Six bosons on Haldane's sphere at 2l = 6 with Coulomb repulsion

N = 6 bosons share the 7 orbitals of one Landau level on a sphere, a finite shell with l = 3. That is the value 2l = (3/2) N − 3 of Jain's ν = 2/3 state. With n_m the number of pairs of angular momentum 2l − m (m even), and Haldane's pseudopotentials V_m as coefficients,
H = 1.0196 n₀ + 0.4149 n₂ + 0.3336 n₄ + 0.3109 n₆.
These are the rounded values for 1/r (in units of e²/εℓ) in the n = 0 Landau level, with r the chord in magnetic lengths ℓ and radius √3. There is no neutralizing background. Bound the ground-state energy E.

Bounds are rounded outwards (lower ones down, upper ones up), and the certificate's constant down. Gaps come from the printed numbers.

The 4 numbers n_m ≥ 0 sum to 15. Spread evenly over the pair states they give 10.161, the mean energy of all 924 states. The occupations 2002002 of the L_z orbitals give E ≤ 8.237. An unrestricted condensate (40 ms) gives E ≤ 8.828. The best vector in 58 occupation states (9 ms) gives E ≤ 7.219. Gaps to the best upper bound are given as shares of the 2.942 gained below that mean.

Minimizing ⟨H⟩ over mean n_m, under conditions that every state obeys, bounds E from below. The rank-k density multipole has the square G_k = 6 + 2 Σ R_k(m) n_m ≥ 0, where the 6j symbol in R_k(m) = 7(−1)^m{3 3 6−m; 3 3 k} makes it a polynomial in x = (6 − m)(7 − m)/24 − 1: R₁ = x, R₂ = (24 x² + x − 8)/15.
With G₁ alone, the minimum 6.153 has n₂ = 99/7 and n₄ = 6/7, where R₁ ≈ −0.167, −0.750 and G₁ = 0. Dually, with rounded multipliers, every V_m ≥ 0.4381 + 0.1394 R₁, and Σ R_k n_m ≥ −3, so E ≥ 15·0.4381 − 3·0.1394 ≥ 6.153.
With G₁ and G₂ alone, the minimum 6.848 has n₀ = 108/77, n₂ = 126/11 and n₆ = 15/7, where R₂ ≈ 0.417, −0.500, 1.000 and G₁ = G₂ = 0. Dually, again with rounded multipliers, every V_m ≥ 0.5885 + 0.4686 R₁ + 0.1910 R₂, so E ≥ 15·0.5885 − 3·0.6596 ≥ 6.848.
Each row gives the bound, and the multipole that its minimum violates most, both from unrounded n_m.
conditions | E ≥ | gap | worst multipole | time
G_k, k ≤ 1 | 6.153 | 36% | G₂ = −7.6 | <1 ms
G_k, k ≤ 2 | 6.848 | 13% | all ≥ 0 | <1 ms
Onsager's choice, subtracting the potential's own multipole expansion, gives 6.257 (gap 33%).

A rounded certificate for the full linear program subtracts
0.234 G₁ + 0.096 G₂
from H, leaving the constant −1.98000 and pair energies ≥ 0.58690. So E ≥ 15·0.58690 − 1.98000 ≥ 6.823. The best trial state's excess of 0.396 over that sits, by unrounded values, in G₂ (81%), n₄ (13%) and n₂ (5%), with the other 1% in smaller terms. The unrounded certificate, which isn't printed, proves the stronger 6.848.

In all, 6.848 ≤ E ≤ 7.219, with the lower bound from the unrounded certificate.

The mean n_m at each optimum, and the structure factor from all the unrounded n_m (uncertified):
m | x | spread evenly | linear program | best trial
0 | 0.75 | 6.96 | 1.40 | 2.18
2 | −0.17 | 4.82 | 11.45 | 9.41
4 | −0.75 | 2.68 | 0 | 1.37
6 | −1.00 | 0.54 | 2.14 | 2.04
G_k/6 for k = 1, …, 6, linear program: 0, 0, 1.00, 3.61, 1.27, 1.89.
Best trial: 0.00, 0.56, 1.04, 3.02, 1.32, 2.01.

Adding ⟨H⟩ ≤ 7.219 and extremizing each quantity proves that every ground state has 1.40 ≤ ⟨n₀⟩ ≤ 2.24, 8.39 ≤ ⟨n₂⟩ ≤ 11.46, 10.06 ≤ ⟨G₄⟩ ≤ 21.82 and G₁ ≤ 1.58. As L(L + 1) = 12 G₁, its angular momentum is L ≤ 3, out of a possible 18.